Bounds on the magnetization curve of the spin-1 Heisenberg antiferromagnet on a partly bond-decorated trellis lattice, J = (1, 1/3, 2/3)

Spins 1 sit on the infinite trellis lattice with an extra site on each bond of one kind. Its 2D cell has four sites (A1, A2, B1, B2), and A1(1,0) is A1 shifted by (1,0) cells. Each cell's seven bonds form three symmetry classes:
class 1, J₁ = 1: A1–A1(1,0), A2–A2(1,0) (original bonds, making chains)
class 2, J₂ = 1/3: A1–B1, A1–B2, A2–B1(−1,0), A2–B2 (making chains)
class 3, J₃ = 2/3: A1–A2(0,1) (original bonds, making dimers)
H = Σ J Sᵢ·Sⱼ − h Σ Sᶻᵢ counts each bond once, with ħ = 1. Bound the ground-state energy per site e at every h ≥ 0, and the field h* at which all spins become polarized.

Decimal bounds and ranges are rounded outwards (lower ends down, upper ends up), the cone's coefficient of sin²θ up and its highest h down. Gaps and the trial energy's size come from the rounded bounds.

Let c₁, c₂, c₃ be the mean of ⟨S·S⟩ over each class, and m that of ⟨Sᶻ⟩, which by site letter is m = (1/2)m(A) + (1/2)m(B). Then e = (1/2)c₁ + (1/3)c₂ + (1/6)c₃ − hm. A piece with total spin T has Tᶻ ≤ T, so any rising line under its levels, plotted against T, is an operator inequality in Tᶻ. Averaged over the piece's symmetry copies, it holds for these means in any state. S₁, S₂, … are a piece's spins as listed, and a sum of spins shares its letter with its quantum number.

The bond A1–A1(1,0) has levels −2, −1, 1 at T = 0, 1, 2, so c₁ ≥ max[−2, 2m(A) − 2, 4m(A) − 3].
The bond A1–B1 likewise gives c₂ ≥ max[−2, m(A) + m(B) − 2, 2m(A) + 2m(B) − 3].
The bond A1–A2(0,1) likewise gives c₃ ≥ max[−2, 2m(A) − 2, 4m(A) − 3].
(a) On the four-arm star {A1, B1, A1(1,0), A1(−1,0), A2(0,1)}, K = S₂+S₃+S₄+S₅ and T = S₁+K give S₁·K = (1/2)T(T+1) − (1/2)K(K+1) − 1. Its lowest level for each T is −2, −3, −4, −5, −1, 4 at T = 0, 1, 2, 3, 4, 5, and Tᶻ averages to 4m(A) + m(B). So
  2c₁ + c₂ + c₃ ≥ max[−5, 16m(A) + 4m(B) − 17, 20m(A) + 5m(B) − 21].
(b) On the two-arm star {A1, B1, B2}, K = S₂+S₃ and T = S₁+K give S₁·K = (1/2)T(T+1) − (1/2)K(K+1) − 1. Its lowest level for each T is −2, −3, −1, 2 at T = 0, 1, 2, 3, and Tᶻ averages to m(A) + 2m(B). So
  2c₂ ≥ max[−3, 2m(A) + 4m(B) − 5, 3m(A) + 6m(B) − 7].
(c) On the square {A1, A2(1,1), A1(1,0), A2(0,1)} (opposite corners first), K = S₁+S₂, L = S₃+S₄ and T = K+L give K·L = (1/2)T(T+1) − (1/2)L(L+1) − (1/2)K(K+1). Its lowest level for each T is −6, −5, −3, 0, 4 at T = 0, 1, 2, 3, 4, and Tᶻ averages to 4m(A). So
  2c₁ + 2c₃ ≥ max[−6, 4m(A) − 6, 8m(A) − 7, 12m(A) − 9, 16m(A) − 12].
(d) The four-arm star {A1, B1, B2, A1(1,0), A1(−1,0)} has the levels of (a), and Tᶻ averages to 3m(A) + 2m(B). So
  2c₁ + 2c₂ ≥ max[−5, 12m(A) + 8m(B) − 17, 15m(A) + 10m(B) − 21].

Minimizing e under these, with c₁ ≤ 1, c₂ ≤ 1, c₃ ≤ 1, |m(A)| ≤ 1 and |m(B)| ≤ 1, gives a broken line:
h | optimal c₁, c₂, c₃ | optimal m(A), m(B) | e ≥
0 to 7/6 | −2, −1/2, −1/2 | 0, 1 | −5/4 − (1/2)h
7/6 to 3 | −20/11, −4/11, −1 | 1/11, 1 | −79/66 − (6/11)h
3 to 11/3 | −3/2, −1/8, −1 | 1/4, 1 | −23/24 − (5/8)h
11/3 to 17/3 | −1, 1/4, −1/2 | 1/2, 1 | −1/2 − (3/4)h
17/3 to 19/3 | 0, 5/8, 0 | 3/4, 1 | 5/24 − (7/8)h
above 19/3 | 1, 1, 1 | 1, 1 | 1 − h
As e is concave in h, and its slope is at least −1, only the corners need proof, each by a positive combination of the inequalities. For example:
  h = 0: e = (1/6)(2c₁ + c₂ + c₃) + (1/6)(c₁ + c₂) ≥ −5/6 − 5/12 = −5/4
  h = 11/3: e = (5/6)(−m(B)) + (1/3)(c₁ − 2m(A)) + (1/6)(2c₂ − 3m(A) − 6m(B)) + (1/6)(c₁ + c₃ − 4m(A)) ≥ −5/6 − 2/3 − 7/6 − 7/12 = −13/4
  h = 19/3: e = (13/6)(−m(B)) + (1/2)(c₁ − 4m(A)) + (1/6)(c₃ − 4m(A)) + (1/6)(2c₂ − 3m(A) − 6m(B)) ≥ −13/6 − 3/2 − 1/2 − 7/6 = −16/3

Trial states give upper bounds. In the cone state the spins have azimuth 0° at A1, 85° at A2, 135° at B1, 225° at B2, advancing by 185° and 95° per cell along the axes, and one polar angle θ. So e ≤ −0.9053 sin²θ + cos²θ − h cos θ, which is least at cos θ ≈ 0.2624 h, up to 1.
State 1 has each class-3 bond at its lowest level with T = Tᶻ = 1, and the other spins up: c₁ = 1/4, c₂ = 1/2, c₃ = −1 and m = 3/4, so e ≤ 1/8 − (3/4)h.
State 2 has all spins up: c₁ = 1, c₂ = 1, c₃ = 1 and m = 1, so e ≤ 1 − h.

The pieces are added one at a time below. Gaps are relative to 0.905, the size of the trial energy at h = 0. The last column is what the inequalities allow once e is at most the trial energy, before that is rounded.
h | e ≥ from bonds | with (a) | with (b) | with (c) | with (d) | e ≤ | gap | m over its saturated value
0 | −2.000 | −1.500 | −1.417 | −1.417 | −1.250 | −0.905 (cone) | 38% | ≤ 0.64
1 | −2.167 | −1.834 | −1.750 | −1.750 | −1.750 | −1.036 (cone) | 79% | ≤ 0.80
2 | −2.667 | −2.417 | −2.334 | −2.288 | −2.288 | −1.430 (cone) | 95% | 0.09 to 0.91
3 | −3.167 | −3.042 | −2.934 | −2.834 | −2.834 | −2.125 (state 1) | 78% | 0.29 to 0.97
4 | −3.667 | −3.667 | −3.584 | −3.500 | −3.500 | −3.000 (state 2) | 55% | 0.43 to 1.00
5 | −4.417 | −4.417 | −4.334 | −4.250 | −4.250 | −4.000 (state 2) | 28% | 0.58 to 1.00
6 | −5.167 | −5.167 | −5.084 | −5.042 | −5.042 | −5.000 (state 2) | 4.6% | 0.75 to 1.00

Above h = 19/3 the lower bound equals the polarized state's energy, so h* ≤ 19/3. The cone is lower than that state up to h = 3.810. Small tilts εu, with u = −7, 7, 1, 0 on A1, A2, B1, B2 and reversed with each step along the first axis, do better. As Σ(uᵢ − uⱼ)² is 392, 226 and 196 by class, they change a cell's energy by ε²/2 times hΣSᵢuᵢ² − ΣJSᵢSⱼ(uᵢ − uⱼ)² = 99h − 598, which is negative for h < 598/99. So 6.040 ≤ h* ≤ 6.334.